Ground state of a quantum tree with six Dirichlet ends

The wires are AB, AC, BD, CF, DE, DG, EH, HI, HK, IJ, KL, AO, BO, CO, EO, IO, KO of length 1. On each, the Hamiltonian is −d²/dx². At an end marked O, ψ = 0. At the vertices A to L, ψ is continuous and its outgoing slopes add up to zero. Bound the lowest level λ₁.

Bounds are rounded outwards (lower ones down, upper ones up), and the tabulated energies are rounded up. Gaps come from the printed bounds.

The total length is 17, and cutting CF, DG, IJ or KL would isolate a part from O, so rearrangement onto an interval with one free end gives λ₁ ≥ π²/1156 ≥ 0.00853.

The torsion function w solves −w″ = 1. Its vertex values, named after the vertices, obey Σ(own − neighbour's)/ℓ = Σℓ/2, summed over a vertex's wires, of lengths ℓ:

6A − 2B − 2C = 3
−2A + 6B − 2D = 3
−2A + 6C − 2F = 3
−2B + 6D − 2E − 2G = 3
−2D + 6E − 2H = 3
−2C + 2F = 1
−2D + 2G = 1
−2E + 6H − 2I − 2K = 3
−2H + 6I − 2J = 3
−2I + 2J = 1
−2H + 6K − 2L = 3
−2K + 2L = 1

So (A, B, C, D, E, F, G, H, I, J, K, L) = (304, 365, 310, 554, 427, 389, 633, 490, 403, 482, 403, 482)/158.

wire | ℓ | w, with x from the first end | maximum | ∫w | ∫w²
AB | 1 | 152/79 + 70x/79 − x²/2 | 2.317 at x = 70/79 | 2.2004 | 4.856
AC | 1 | 152/79 + 85x/158 − x²/2 | 2.069 at x = 85/158 | 2.0264 | 4.108
BD | 1 | 365/158 + 134x/79 − x²/2 | 3.506 at D | 2.9916 | 9.070
CF | 1 | 155/79 + x − x²/2 | 2.462 at F | 2.2954 | 5.291
DE | 1 | 277/79 − 24x/79 − x²/2 | 3.506 at D | 3.1878 | 10.217
DG | 1 | 277/79 + x − x²/2 | 4.006 at G | 3.8397 | 14.765
EH | 1 | 427/158 + 71x/79 − x²/2 | 3.106 at x = 71/79 | 2.9852 | 8.926
HI | 1 | 245/79 − 4x/79 − x²/2 | 3.101 at H | 2.9093 | 8.491
HK | 1 | 245/79 − 4x/79 − x²/2 | 3.101 at H | 2.9093 | 8.491
IJ | 1 | 403/158 + x − x²/2 | 3.051 at J | 2.8840 | 8.339
KL | 1 | 403/158 + x − x²/2 | 3.051 at L | 2.8840 | 8.339
AO | 1 | 152/79 − 225x/158 − x²/2 | 1.924 at A | 1.0454 | 1.403
BO | 1 | 365/158 − 143x/79 − x²/2 | 2.310 at B | 1.2384 | 1.980
CO | 1 | 155/79 − 231x/158 − x²/2 | 1.962 at C | 1.0643 | 1.455
EO | 1 | 427/158 − 174x/79 − x²/2 | 2.703 at E | 1.4346 | 2.668
IO | 1 | 403/158 − 162x/79 − x²/2 | 2.551 at I | 1.3586 | 2.389
KO | 1 | 403/158 − 162x/79 − x²/2 | 2.551 at K | 1.3586 | 2.389

For a positive function, the least value of −w″/w is a lower bound (Barta), so λ₁ ≥ 1/max w ≥ 0.2496. As a trial state, w gives λ₁ ≤ ∫w/∫w² ≈ 38.613/103.18, at most 0.3743.

A bound on λ₂ comes from the trace of the Green function. Between vertices it is the inverse R of the conductance matrix, and 158R has the lower triangle

A: 76
B: 32 80
C: 38 16 98
D: 20 50 10 130
E: 8 20 4 52 84
F: 38 16 98 10 4 256
G: 20 50 10 130 52 10 288
H: 4 10 2 26 42 2 26 100
I: 2 5 1 13 21 1 13 50 104
J: 2 5 1 13 21 1 13 50 104 262
K: 2 5 1 13 21 1 13 50 25 25 104
L: 2 5 1 13 21 1 13 50 25 25 104 262

Setting ψ = 0 at all vertices lowers no level, and reduces Σ1/λₙ by T = Σℓ(Rᵤᵤ + Rᵤᵥ + Rᵥᵥ)/3 = (188 + 212 + 260 + 452 + 266 + 548 + 226 + 254 + 254 + 470 + 470 + 76 + 80 + 98 + 84 + 104 + 104)/474 = 691/79. It leaves the lowest levels π² and π². So 1/λ₁ ≤ T + 1/π², or λ₁ ≥ 0.1130, and 1/λ₂ ≤ T + 2/π² − 1/0.3743, or λ₂ ≥ 0.159. That fails to clear 0.3743.

Grounding one more vertex (ψ = 0 there) gives a lowest level of at most λ₂. The new torsion function peaks at 7/2 for A, 93/32 for B, 3.806 for C, 27/10 for D, 19/8 for E, 3.910 for F, 2.870 for G, 16/5 for H, 59/16 for I, 3.855 for J, 59/16 for K and 3.855 for L. With E grounded it has A = 5/3, B = 5/3, C = 11/6, D = 11/6, F = 7/3, G = 7/3, H = 7/4, I = 15/8, J = 19/8, K = 15/8, L = 19/8 and peaks at J and at L, so Barta gives λ₂ ≥ 0.421.

With more digits, the energy of w is 38.6129/103.177 ≈ 0.37424, and its variance is 17/103.177 − 0.37424² ≈ 0.02471. Temple's bound is 0.37424 − 0.02471/(0.421 − 0.37424), which leaves nothing. Each further step solves −v″ = w and replaces w by v. The table gives its energy and variance, and Temple's bound both with λ₂ ≥ 0.421 and with λ₂ ≥ 0.546, which an exact count of levels proves.

step | upper | variance | lower, with 0.421 | with 0.546 | smaller gap/upper | time so far
1 | 0.3743 | 0.02471 | no bound | 0.2303 | 38% | <1 ms
2 | 0.3627 | 0.00118 | 0.3424 | 0.3562 | 1.8% | 3 ms
3 | 0.36033 | 0.000285 | 0.3556 | 0.3587 | 0.45% | 6 ms
4 | 0.359704 | 7.6×10⁻⁵ | 0.35846 | 0.35929 | 0.12% | 10 ms

With the bound on λ₂ at 1.52 times the last energy, this converges slowly. On a wire of length ℓ, a solution of energy k² is fixed by its end values, which allows an exact count. The number of levels below k² is Σ⌊kℓ/π⌋ plus the number of negative Gaussian pivots of the vertex matrix with diagonal Σ cot kℓ and off-diagonals −1/sin kℓ.

Here every kℓ is below π, so only the pivots count.

k | pivots, A to L | count
0.5995 | 4.39, 3.67, 3.53, 3.50, 3.49, 0.564, 0.314, 2.80, 3.27, 0.502, 2.15, 0.0012 | 0
0.5996 | 4.39, 3.67, 3.53, 3.50, 3.49, 0.564, 0.314, 2.80, 3.27, 0.502, 2.15, −0.0010 | 1

The count alone gives 0.35940 ≤ λ₁ ≤ 0.35953.